Closing an energy window from both sides: 6 electrons in 6 orbitals of the molecule CC1(N)NO1 with its C1–C2 bond stretched to 1.80 Å

The molecule C₂H₆N₂O (SMILES CC1(N)NO1, with its heavy atoms numbered from the left), with its C1–C2 bond stretched from 1.51 to 1.80 Å. Bond lengths in Å: C2–N4 1.41; C1–H7 1.09. We keep 6 electrons in 6 localized RHF/6-31G orbitals, and freeze the other 34. Filled in the mean field: 1 = σ(C2–N4), 2 = σ(C1–C2), 3 = σ(C1–H7). Empty: 4 = σ*(C2–N4), 5 = σ*(C1–C2), 6 = σ*(C1–H7).

H = Σ h_pq E_pq + ½ Σ (pq|rs)(E_pq E_rs − δ_qr E_ps), where E_pq = a_p†a_q + b_p†b_q, and a and b annihilate up and down electrons. Our bounds are for this finite model, defined by these rounded integrals, with h_pq = h_qp, (pq|rs) = (qp|rs) = (rs|pq) and all others zero. Repulsion integrals under 10 were replaced by their mean field. All energies are in millihartree.
h11 = −2693, h22 = −2697, h33 = −2490, h44 = −1799, h55 = −2119, h66 = −1612, h12 = −111, h13 = 19, h14 = −173, h15 = 55, h16 = −15, h23 = −115, h24 = −36, h25 = 45, h26 = −39, h34 = 5, h35 = −86, h36 = −195, h45 = 44, h46 = 33, h56 = −50
(11|11) = 732, (11|22) = 372, (11|33) = 194, (11|44) = 652, (11|55) = 366, (11|66) = 196, (22|22) = 610, (22|33) = 372, (22|44) = 405, (22|55) = 569, (22|66) = 372, (33|33) = 684, (33|44) = 208, (33|55) = 403, (33|66) = 633, (44|44) = 640, (44|55) = 399, (44|66) = 208, (55|55) = 576, (55|66) = 404, (66|66) = 634
(12|12) = 14, (14|14) = 171, (15|15) = 13, (23|23) = 16, (24|24) = 23, (25|25) = 158, (26|26) = 15, (35|35) = 22, (36|36) = 157, (45|45) = 22, (56|56) = 21
(11|12) = 17, (11|14) = −44, (11|16) = 15, (11|24) = 36, (11|25) = −101, (11|34) = −13, (11|35) = 14, (11|36) = 26, (11|45) = −21, (22|12) = 14, (22|14) = 89, (22|15) = −21, (22|23) = 21, (22|25) = −36, (22|35) = 29, (22|36) = 77, (22|56) = 10, (33|14) = 28, (33|15) = −12, (33|23) = 11, (33|24) = −11, (33|25) = 99, (33|26) = 25, (33|34) = 21, (33|56) = 10, (44|12) = 12, (44|16) = 13, (44|24) = 23, (44|25) = −119, (44|34) = −13, (44|35) = 16, (44|36) = 26, (44|45) = −10, (55|12) = 10, (55|14) = 86, (55|15) = −18, (55|23) = 16, (55|35) = 22, (55|36) = 94, (66|14) = 26, (66|15) = −13, (66|25) = 102, (66|26) = 19, (66|34) = 19, (66|36) = −16
(12|14) = 13, (12|15) = −12, (12|24) = 15, (12|25) = −10, (12|45) = −14, (14|15) = −12, (14|25) = −44, (15|24) = −13, (15|45) = 14, (23|26) = 12, (23|35) = 17, (23|36) = 11, (23|56) = 14, (24|45) = −21, (25|36) = 39, (26|35) = 13, (26|56) = 16, (35|56) = 18

We want a narrow window on the energy E of the lowest singlet. Is the lower bound or the trial state more at fault? The variational 2-RDM (two-electron reduced density matrix) lower bound, or bootstrap, is a semidefinite program. Its unknowns are the one- and two-body moments (expectation values), and it minimizes ⟨H⟩ under conditions that the true state meets. The moments that it finds, the minimizer, need not be those of any state. They can be taken real, and averaged over spin rotations. We start with the sum rules ⟨N⟩ = 6, ⟨E_pq N⟩ = 6⟨E_pq⟩ and ⟨S²⟩ = 0, and with ⟨O†O⟩ ≥ 0 for every O that removes two electrons (the P condition), adds two (Q) or moves one (G). At each step we try further conditions, going on to larger ones, up to a limit, if none gains much. We shortlist them by their results, and from that list keep the cheapest that gains at least nine tenths as much as the best. We then try some larger trial states, and take the smallest that would gain more than that condition did. As if full CI were out of reach, we allow at most 148 coefficients.

For orbital 1, say, α1 = a1†a1, β1 = b1†b1, α1′ = 1 − α1, n1 = E11, m1 = 2 − n1, S1 is its spin, and z1, s1 and d1 project on zero, single and double occupation. A configuration lists the number of electrons in each orbital. The upper bound comes from a cheap configuration-interaction (CI) trial state, here CI in the configurations 222000, 202020, 022200 and 220002, at −10091.031. Its main configurations, with their weights rounded down, are 222000 96.9%, 202020 1.5%, 022200 0.77%, 220002 0.76%. We start from the minimizer's likeliest configuration, and add others, now and later, in order of their gains in perturbation theory. Numbers are computed in floating point unless they are called proved. Proved bounds are rounded outwards. Unproved energies and gains can be off by 1 in their last digit, as we round them so that they add up. Working uses the printed numbers, an expectation value given without working uses the unrounded moments, and a 0 may be a small number rounded.

Step 1. P, Q and G give −10100.798, which leaves a gap of 9.767. We show a few of the moments, rounded, in units of 10⁻⁴. We mostly pick ones that differ a lot from the trial state's, or that a test below depends on.
moment | meaning | trial state | minimizer
d4 | σ*(C2–N4) doubly occupied | 77 | 93
m1n6 | holes in σ(C2–N4) times electrons in σ*(C1–H7) | 0 | 162
m3n4 | holes in σ(C1–H7) times electrons in σ*(C2–N4) | 0 | 166
n4n6 | electrons in σ*(C2–N4) times electrons in σ*(C1–H7) | 0 | 169
S2·S4 | spin correlation of σ(C1–C2) and σ*(C2–N4) | 0 | 6
E41E52 | electrons from σ(C2–N4) to σ*(C2–N4) and from σ(C1–C2) to σ*(C1–C2) | 0 | 696
E52E63 | electrons from σ(C1–C2) to σ*(C1–C2) and from σ(C1–H7) to σ*(C1–H7) | 0 | −621
Against the trial state, the minimizer changes the terms of H that move no electrons by +11.24. Among the others, it saves most on moving two electrons from σ(C2–N4) and σ(C1–C2) to σ*(C2–N4) and σ*(C1–C2) (−6.77), then two electrons from σ(C1–C2) and σ(C1–H7) to σ*(C1–C2) and σ*(C1–H7) (−5.51), then a pair from σ(C1–C2) to σ*(C1–C2) (−2.37).
With K = n4 + n5 + n6 electrons excited, ⟨K(K − 1)⟩/⟨K⟩ would be 1 for double excitations alone. It is 1.00 in the trial state and 1.80 in the minimizer, whose excitations come in larger bunches.

Erdahl's T1 condition is ⟨O†O + OO†⟩ ≥ 0 for any sum O of products of three annihilators. The three-body terms cancel. T2 is like T1, but for products of a creator followed by two annihilators. The negative eigenvalues of the whole T1 matrix, over spin orbitals, add up to −597 in those units, with most weight on products of the orbitals 356 (10%), 124 (10%), 235 (8%) and 245 (7%). Those of T2 add up to −3261, led by 4†14 (4%), 5†25 (3%), 6†36 (3%) and 5†14 (3%).

To find the numbered tests, we scan thousands of simple inequalities at the minimizer, and pick a few that it breaks, favouring short ones with a large estimated gain.

(1) W = S1·S4 − S2·S4 vanishes unless σ*(C2–N4) has an unpaired electron. If only orbital 1 has one too, W ≥ −¾, and if only 2 has, W ≥ −¼. If both have, W is 0 in the quartet and ±½√3 in the doublets. So, rounding down, W ≥ −⅞ s4.
⟨⅞ s4 + S1·S4 − S2·S4⟩ = ⅞(7) + (−6) − 6 ≈ −5.9, which is impossible. The trial state gives 0.

(2) The spin of σ(C1–C2) can couple to σ*(C2–N4) only while that holds one electron, and S2·S4 is −¾ in a singlet and ¼ in a triplet. So S2·S4 ≤ ¼ s4.
⟨¼ s4 − S2·S4⟩ = ¼(7) − 6 = −4.25, which is impossible. The trial state gives 0.

T2′ extends T2 by letting each of its two squares add its own single annihilators, on any of the same orbitals, to O. Three sets in braces give the orbitals for each of O's three factors. Doublet or quartet limits O to that spin. We can ask that a few orbitals have a positive reduced density matrix, with only the electron numbers and spins that the other orbitals can complete. Its higher moments are new unknowns, shared with any other condition on those orbitals.
A condition's cost is its number of Lagrange multipliers: one for an equation or inequality, and r(r + 1)/2 for each spin block with r rows, which makes 2034 for P, Q and G. Its least eigenvalue is that of its matrix at the current minimizer, in the moments' units, with a row for each distinct product of operators. Its gain is the rise in the bound when we add it and solve again. A density matrix has a row for each allowed state. Higher moments are chosen to make the least eigenvalue as large as possible, even where kept conditions share them.
To search for good orbitals for a type of condition, we estimate the gains of many choices, solve with up to three of the most promising, and list the best. Other candidates may just take the orbitals of a numbered test. In all we solve with 11 conditions, and list 6.
condition | cost | least eigenvalue | gain
(2) alone | 1 | – | 0.045
density matrix of {2,4} | 15 | −2.4 | 0.051
(1) for every choice of orbitals | 120 | – | 0.114
doublet T2 on {3,6}†{2,5}{3,6} | 136 | −17 | 0.674
T2′ on {3,6}†{3}{2,5} | 146 | −19 | 0.381
T2 on {4,5}†{1,2}{4,5} | 172 | −19 | 0.830
We keep T2 on {4,5}†{1,2}{4,5}, and the gap falls to 8.937.

We can also lower the upper bound. The trial state has 4 coefficients, one for each spin-adapted configuration, and we try some with more.
trial state | coefficients | fall in energy
the same CI with 112110 and 211011 added | 8 | 4.452
CI with no singly occupied orbital (DOCI) | 20 | 1.455
CISD (up to two electrons moved from 222000) | 55 | 5.533
CISDT (up to three electrons moved from 222000) | 120 | 5.593
We move to the same CI with 112110 and 211011 added, at −10095.483, and the gap falls to 4.485.

Step 2.
moment | meaning | trial state | minimizer
m1n6 | holes in σ(C2–N4) times electrons in σ*(C1–H7) | 0 | 141
m2n6 | holes in σ(C1–C2) times electrons in σ*(C1–H7) | 13 | 85
n4n6 | electrons in σ*(C2–N4) times electrons in σ*(C1–H7) | 0 | 143
n5n6 | electrons in σ*(C1–C2) times electrons in σ*(C1–H7) | 13 | 82
E52² | a pair from σ(C1–C2) to σ*(C1–C2) | −2369 | −2553
⟨K(K − 1)⟩/⟨K⟩ is 1.64, against 1.00 in the trial state.

The negative eigenvalues of T1 add up to −514, led by 236 (11%), 235 (10%), 136 (8%) and 245 (8%). Those of T2 add up to −2500, led by 6†36 (4%), 5†36 (4%), 6†25 (3%) and 2†14 (3%).

(3) This tests the amplitude for moving two electrons from σ(C1–H7) and σ*(C1–C2) to σ(C1–C2) and σ*(C1–H7) with the T2 operators u = E56a3, v = E23a3 and w = E65a3, writing (u,v) for ⟨u†v + vu†⟩.
(u,u) = ⟨n6 + ½ m3n5 − ½ m3n6 − ½ n5n6 − 2 S5·S6⟩ = 191 + ½(74) − ½(373) − ½(82) − 2(−8) = 16.5
(v,v) = ⟨½ m2 + z3 − ½ m2m3⟩ = ½(371) + 92 − ½(73) = 241
(w,w) = ⟨n5 − ½ m3n5 + ½ m3n6 − ½ n5n6 − 2 S5·S6⟩ = 371 − ½(74) + ½(373) − ½(82) − 2(−8) = 495.5
(u,v) = ⟨½ E23E65⟩ = ½(−191) = −95.5
(u,w) = ⟨E65²⟩ = 61
(v,w) = ⟨½ E32E65⟩ = ½(−14) = −7
For O = 8u + 3v − w, (O,O) = 64(16.5) + 9(241) + 495.5 + 48(−95.5) − 16(61) − 6(−7) = −1797.5, which is impossible. The trial state gives 630.

(4) An odd number of electrons in σ(C1–C2), σ(C1–H7) and σ*(C1–H7) leaves a net spin. With Y = m2 + m3 − n6 − 1 and T = S2 + S3 − S6, Y + 2Tz is odd, so its square is at least 1, and averaging over rotations gives 3Y² + 4T² ≥ 3.
⟨Y²⟩ = ⟨1 − m2 − m3 + 3 n6 + 2 z2 + 2 z3 + 2 d6 + 2 m2m3 − 2 m2n6 − 2 m3n6⟩ = 10000 − 371 − 194 + 3(191) + 2(172) + 2(92) + 2(92) + 2(73) − 2(85) − 2(373) = 9950
⟨T²⟩ = ⟨¾ s2 + ¾ s3 + ¾ s6 + 2 S2·S3 − 2 S2·S6 − 2 S3·S6⟩ = ¾(26) + ¾(9) + ¾(7) + 2(−9) − 2(7) − 2(−4) = 7.5
⟨3Y² + 4T² − 3⟩ = 3(9950) + 4(7.5) − 30000 = −120, which is impossible. The trial state gives 29.4.

We solve with 12 conditions, and list 6.
condition | cost | least eigenvalue | gain
density matrix of {2,3,6} | 105 | −0.84 | 0.579
T1 on {2,3}{5,6}{2,5,6} | 115 | −12 | 0.678
doublet T2 on {3,6}†{2,5}{3,6} | 136 | −14 | 0.492
T2 on {2,5,6}†{3}{3,5,6} | 141 | −15 | 0.446
doublet T2 on {2,5,6}†{3,5,6}{3,5,6} | 378 | −16 | 0.584
T2 on {2,3,5,6}†{6}{2,3,5} | 378 | −16 | 0.807
We keep T2 on {2,3,5,6}†{6}{2,3,5}, and the gap falls to 3.678.

trial state | coefficients | fall in energy
CISD (up to two electrons moved from 222000) | 55 | 1.081
multireference CISD (up to two electrons moved from 222000 or 202020) | 85 | 2.009
multireference CISD (up to two electrons moved from 222000, 202020 or 022200) | 112 | 2.305
CISDT (up to three electrons moved from 222000) | 120 | 1.141
We move to CISD (up to two electrons moved from 222000), at −10096.564, and the gap falls to 2.597.

Step 3.
moment | meaning | trial state | minimizer
m1n6 | holes in σ(C2–N4) times electrons in σ*(C1–H7) | 0 | 110
m3n4 | holes in σ(C1–H7) times electrons in σ*(C2–N4) | 0 | 100
m3n6 | holes in σ(C1–H7) times electrons in σ*(C1–H7) | 315 | 354
n4n6 | electrons in σ*(C2–N4) times electrons in σ*(C1–H7) | 0 | 122
E52² | a pair from σ(C1–C2) to σ*(C1–C2) | −2390 | −2523
Against the trial state, the minimizer changes the terms of H that move no electrons by +6.15. Among the others, it saves most on moving a pair from σ(C1–C2) to σ*(C1–C2) (−2.10), then a pair from σ(C1–H7) to σ*(C1–H7) (−1.63), then a pair from σ(C2–N4) to σ*(C2–N4) (−1.63).
⟨K(K − 1)⟩/⟨K⟩ is 1.51, against 1.00 in the trial state.

The negative eigenvalues of T1 add up to −510, led by 245 (11%), 136 (9%), 235 (8%) and 124 (8%). Those of T2 add up to −2224, led by 1†25 (3%), 6†36 (3%), 4†36 (3%) and 4†14 (3%).

(5) An odd number of electrons in σ(C2–N4), σ(C1–H7) and σ*(C1–H7) leaves a net spin. With Y = m1 + m3 − n6 − 1 and T = S1 + S3 + S6, Y + 2Tz is odd, so 3Y² + 4T² ≥ 3.
⟨Y²⟩ = ⟨1 − m1 − m3 + 3 n6 + 2 z1 + 2 z3 + 2 d6 + 2 m1m3 − 2 m1n6 − 2 m3n6⟩ = 9941
⟨T²⟩ = ⟨¾ s1 + ¾ s3 + ¾ s6 + 2 S1·S3 + 2 S1·S6 + 2 S3·S6⟩ = 25
⟨3Y² + 4T² − 3⟩ = 3(9941) + 4(25) − 30000 = −77, which is impossible. The trial state gives 50. Mixing in 77/127 ≈ 61% of the trial state would repair it, so alone it can close at most that much of the gap.

(6) This tests the amplitude for moving an electron from σ*(C2–N4) to σ*(C1–H7) with the T1 operators u = a1a3a6, v = a1a3a4 and w = a2a3a6.
(u,u) = ⟨α1α3α6 + α1′α3′α6′⟩ = ⟨½ n6 + ¼ m1m3 − ¼ m1n6 − ¼ m3n6 + ⅓ S1·S3 + ⅓ S1·S6 + ⅓ S3·S6⟩ = ½(188) + ¼(88) − ¼(110) − ¼(354) + ⅓(5) + ⅓(−8) + ⅓(−5) ≈ −2.7, which is already impossible
(v,v) = ⟨α1α3α4 + α1′α3′α4′⟩ = ⟨½ n4 + ¼ m1m3 − ¼ m1n4 − ¼ m3n4 + ⅓ S1·S3 + ⅓ S1·S4 + ⅓ S3·S4⟩ = ½(193) + ¼(88) − ¼(356) − ¼(100) + ⅓(5) + ⅓(−7) + ⅓(−10) = 0.5
(w,w) = ⟨α2α3α6 + α2′α3′α6′⟩ = ⟨½ n6 + ¼ m2m3 − ¼ m2n6 − ¼ m3n6 + ⅓ S2·S3 + ⅓ S2·S6 + ⅓ S3·S6⟩ = ½(188) + ¼(69) − ¼(71) − ¼(354) + ⅓(−6) + ⅓(3) + ⅓(−5) ≈ 2.3
(u,v) = ⟨a6†a4 − a6†a4α1′ − a6†a4α3′⟩ = ⟨½ E64 − ⅙ E64m1 − ⅙ E64m3 − ⅙ E61E14 − ⅙ E63E34⟩ = ½(−15) − ⅙(−7) − ⅙(−5) − ⅙(−5) − ⅙(−4) = −4
(u,w) = ⟨−a2†a1α3′ + a2†a1α6⟩ = ⟨−⅙ E21m3 + ⅙ E21n6 − ⅙ E23E31 − ⅙ E61E26⟩ = −⅙(−2) + ⅙(2) − ⅙(−4) − ⅙(−9) ≈ 2.8
(v,w) = ⟨a2†a6†a4a1⟩ = ⟨⅙ E21E64 − ⅙ E61E24⟩ = ⅙(9) − ⅙(4) ≈ 0.8
For O = 3u + 2v − w, (O,O) = 9(−2.7) + 4(0.5) + 2.3 + 12(−4) − 6(2.8) − 4(0.8) = −88, which is impossible. The trial state gives 26.8. So alone it can close at most 88/114.8 ≈ 77% of the gap.

Braces limit O to some orbitals.
We solve with 28 conditions, and list 9. From a long list like this one we also drop some at random, but never the best of all.
condition | cost | least eigenvalue | gain
(6) alone | 1 | – | 0.025
(5) alone | 1 | – | 0.006
(5) for every choice of orbitals | 20 | – | 0.006
T1 on {3}{1,2}{4,6} | 46 | −8.1 | 0.026
density matrix of {2,3,6} | 105 | −0.31 | 0.163
T1 on {2,3}{5,6}{2,5,6} | 115 | −5.8 | 0.119
density matrix of {1,2,4,5} | 860 | −0.33 | 0.595
T1 on {1,2,3,4,5} | 875 | −17 | 0.600
T2′ on {3,4,6}†{2,3,6}{2,3,5,6} | 1711 | −16 | 0.309
We keep the density matrix of {1,2,4,5}, and the gap falls to 2.002.

trial state | coefficients | fall in energy
the same CI with 002220, 200022 and 020202 added | 58 | 1.118
multireference CISD (up to two electrons moved from 222000 or 202020) | 85 | 0.928
CI with at most two singly occupied orbitals | 110 | −3.235
CISDT (up to three electrons moved from 222000) | 120 | 0.060
We move to the same CI with 002220, 200022 and 020202 added, at −10097.682, and the gap falls to 0.884.

Step 4. The unit is now 10⁻⁵.
moment | meaning | trial state | minimizer
z3 | σ(C1–H7) empty | 817 | 856
m3n4 | holes in σ(C1–H7) times electrons in σ*(C2–N4) | 28 | 1404
n4n6 | electrons in σ*(C2–N4) times electrons in σ*(C1–H7) | 27 | 1404
S3·S5 | spin correlation of σ(C1–H7) and σ*(C1–C2) | 31 | 37
E41E52 | electrons from σ(C2–N4) to σ*(C2–N4) and from σ(C1–C2) to σ*(C1–C2) | 6280 | 6817
⟨K(K − 1)⟩/⟨K⟩ is 1.50, against 1.04 in the trial state.

The negative eigenvalues of T1 add up to −4320, led by 236 (10%), 145 (9%), 134 (8%) and 356 (8%). Those of T2 add up to −17477, led by 6†36 (4%), 4†14 (4%), 3†36 (3%) and 5†36 (3%).

(7) The spin of σ*(C1–C2) can couple to σ(C1–H7) only while that holds one electron. So S3·S5 ≤ ¼ s3.
⟨¼ s3 − S3·S5⟩ = ¼(121) − 37 = −6.75, which is impossible. The trial state gives 5.7.

We solve with 9 conditions, and list 6.
condition | cost | least eigenvalue | gain
density matrix of {3,5} | 15 | −3.8 | 0.015
density matrices of {1,4,6}, {2,3,5} and {3,4,6} | 315 | −31 | 0.141
density matrix of {2,3,5,6} | 860 | −2.4 | 0.277
T1 on {1,2,3,4,5} | 875 | −122 | 0.108
T2 on {2,3,5,6}†{3,5,6}{2,3,5,6} | 2130 | −75 | 0.213
doublet T2 on {1,2,3,4,5,6}†{1,3}{3,4,6} | 2211 | −140 | 0.099
We keep the density matrix of {2,3,5,6}, and the gap falls to 0.607.

trial state | coefficients | fall in energy
the same CI with 110112, 011211 and 012210 added | 63 | 0.095
the same CI with 110112, 011211, 012210, 201021, 012120, 000222, 210102 and 101121 added | 69 | 0.137
multireference CISD (up to two electrons moved from 222000, 202020 or 022200) | 112 | 0.106
The condition gained more, so the trial state stays.

We stop here, at our limit of four steps.

These four additions cost 2270. Leaving out each addition in turn would lose 0.000, 0.000, 0.475 and 0.277. So T2 on {2,3,5,6}†{6}{2,3,5}, for one, could now be dropped. For comparison, with the last trial state, P, Q and G would leave 0.577 with all of T1 at a cost of 2695, or 0.205 with all of T2′ at a cost of 30201.

For the conditions that we kept, the Lagrange multipliers write H as a constant plus terms with nonnegative expectation values (a sum-of-squares certificate, too long to print). Rounding them and the trial state, checking in exact arithmetic and rounding the result outwards proves −10098.289 ≤ E ≤ −10097.682.
Evaluating the certificate in the trial state shows where the remaining gap is, rounded so as to add up: 0.034 in P, 0.063 in Q, 0.367 in G, 0.072 in the density matrix of {1,2,4,5} and 0.071 in the density matrix of {2,3,5,6}. The other conditions have under 0.001 each. Full CI, which is affordable here, gives −10097.858, so 0.176 of the gap is the trial state's own error.